Bounds on the spread of a π₅ hole in 4-hydroxybenzylideneimidazolinone

4-Hydroxybenzylideneimidazolinone, C₁₀H₈N₂O₂, has the SMILES O=C1NC=N/C1=C\c1ccc(O)cc1, whose order numbers its heavy atoms. It is held planar, with these (y, z) in Å: O1 (−1.90, −3.68), C2 (−0.74, −3.31), N3 (0.40, −4.13), C4 (1.52, −3.31), N5 (1.27, −2.04), C6 (−0.14, −1.94), C7 (−0.90, −0.82), C8 (−0.52, 0.58), C9 (0.82, 1.02), C10 (1.12, 2.37), C11 (0.10, 3.33), O12 (0.34, 4.67), C13 (−1.24, 2.91), C14 (−1.54, 1.56), H on O12 (1.30, 4.82). The other hydrogens lie on the outer bisectors, with N–H = 1.01 Å and C–H = 1.09 Å. Ĥ is the Coulomb Hamiltonian of 8 of its 16 valence π electrons (90 electrons in all are frozen) in 8 orbitals: π₅² π₆² π₇² π₈² of Hartree–Fock (RHF) in 6-31G, and the lowest 4 of the 6 virtual π combinations closest to the STO-3G space. Its rounded integrals define a finite-basis problem, not the continuum one. Energies are in eV, with totals counted from E(RHF) = −641.683 Eh. The Fock levels are π₅ −12.10 (33% on N3), π₆ −10.03 (16% each on C10 and N5), π₇ −9.64 (31% on C13), π₈ −7.86 (19% on C6), π₉ 2.90 (27% on C7), π₁₀ 6.09 (29% on C14), π₁₁ 6.49 (22% on C11) and π₁₂ 7.36 (28% on C4). Percentages are uncertified weights of orbitals on atoms and, below, of vectors in excitations i → a of the RHF determinant (only the largest are listed).

ψ is the lowest of 1764 ¹A′ states (in Cs). An electron is suddenly removed from π₅. Bound the probability F(t) that the ion is left less than t above ψ, from k Lanczos steps on the normalized hole state. Their diagonal and off-diagonal elements a_k and b_k are fixed by its first 2k energy moments (ψ comes from an untimed, verified diagonalization). Bounds are rounded outwards. Widths are taken from the printed bounds; other table entries, intermediate steps and diagnostics use unrounded values.

The π₅ spin orbital has occupation 0.9944, and its hole spreads over 2352 ²A″ states with mean a₁ = 12.227, against Koopmans' 12.10. The variance, b₁² = 2.054², is 13% π₆ π₈ → π₉, 11% π₅ π₈ → π₉ and 10% π₇ π₈ → π₁₀. By Cantelli, F(8) ≤ 2.054²/(2.054² + 4.227²) ≈ 0.192 and F(20) ≥ 7.773²/(2.054² + 7.773²) ≈ 0.934.

With a₂ = 21.040 and b₂ = 4.999, the orthonormal polynomials at t = 14 are p₁ = 1.773/2.054 = 0.8632 and p₂ = (−7.040×0.8632 − 2.054)/4.999 = −1.6265. So a line at 14 can hold at most 1/(1 + 0.8632² + 1.6265²) ≈ 0.228. It does so when the Lanczos matrix is extended to 3×3 with the diagonal element 14 − 4.999×0.8632/(−1.6265) ≈ 16.7, which gives the rounded weights 0.7529 at 11.4, 0.2277 at 14 and 0.0194 at 24.5. By the Chebyshev–Markov–Stieltjes inequalities, its weight below t, without and with that line, encloses the true one: F(14) is in [0.752, 0.981]. No gap is needed.

The chain goes on with (a, b) = (25.7, 7.7), (33.8, 11.7), …, and 32 steps take 72 ms. The table bounds F(t), and its last row the most that any cell of a fine partition of the energy axis can hold:
t | k = 1 | k = 2 | k = 4 | k = 8 | k = 16 | k = 32
8 | [0, 0.192] | [0, 0.034] | [0, 0.003] | [0, 0.001] | [0, 0.001] | [0, 0.001]
10 | [0, 0.460] | [0, 0.164] | [0, 0.022] | [0, 0.003] | [0, 0.002] | [0, 0.002]
11 | [0, 0.738] | [0, 0.506] | [0, 0.168] | [0, 0.037] | [0, 0.011] | [0.001, 0.002]
12 | [0, 0.989] | [0.023, 0.971] | [0.356, 0.933] | [0.688, 0.912] | [0.854, 0.903] | [0.899, 0.901]
13 | [0.124, 1] | [0.517, 0.978] | [0.810, 0.940] | [0.867, 0.920] | [0.895, 0.905] | [0.900, 0.901]
14 | [0.426, 1] | [0.752, 0.981] | [0.869, 0.949] | [0.885, 0.934] | [0.898, 0.912] | [0.900, 0.901]
16 | [0.771, 1] | [0.881, 0.988] | [0.900, 0.976] | [0.903, 0.971] | [0.911, 0.965] | [0.931, 0.956]
20 | [0.934, 1] | [0.939, 1] | [0.957, 0.996] | [0.965, 0.994] | [0.972, 0.991] | [0.979, 0.989]
any one line | ≤ 1 | ≤ 0.97 | ≤ 0.93 | ≤ 0.91 | ≤ 0.91 | ≤ 0.90

Diagonalization (uncertified) finds the main lines 0.90 at 11.63 (85% π₅ hole), 0.013 at 14.81 (30% π₈² → π₁₁), 0.010 at 15.33 (63% π₆ π₈ → π₉) and 0.020 at 15.70 (30% π₇ π₈ → π₁₀). By k = 32, at least 10% of the π₅ hole is provably outside its strongest line.

For each hole, the same bounds on F at a window's two ends bound the weight in it:
hole | occupation | a₁ | b₁ | k | heaviest Ritz line | window | weight in it
π₅ | 0.994 | 12.23 | 2.05 | 32 | 0.899 at 11.63 | 10 to 14 | [0.898, 0.900]
π₆ | 0.984 | 10.33 | 1.89 | 32 | 0.916 at 9.89 | 8 to 12 | [0.925, 0.930]
π₇ | 0.977 | 10.06 | 2.03 | 32 | 0.938 at 9.63 | 8 to 12 | [0.949, 0.950]
π₈ | 0.975 | 8.26 | 2.08 | 32 | 0.962 at 7.88 | 6 to 10 | [0.962, 0.964]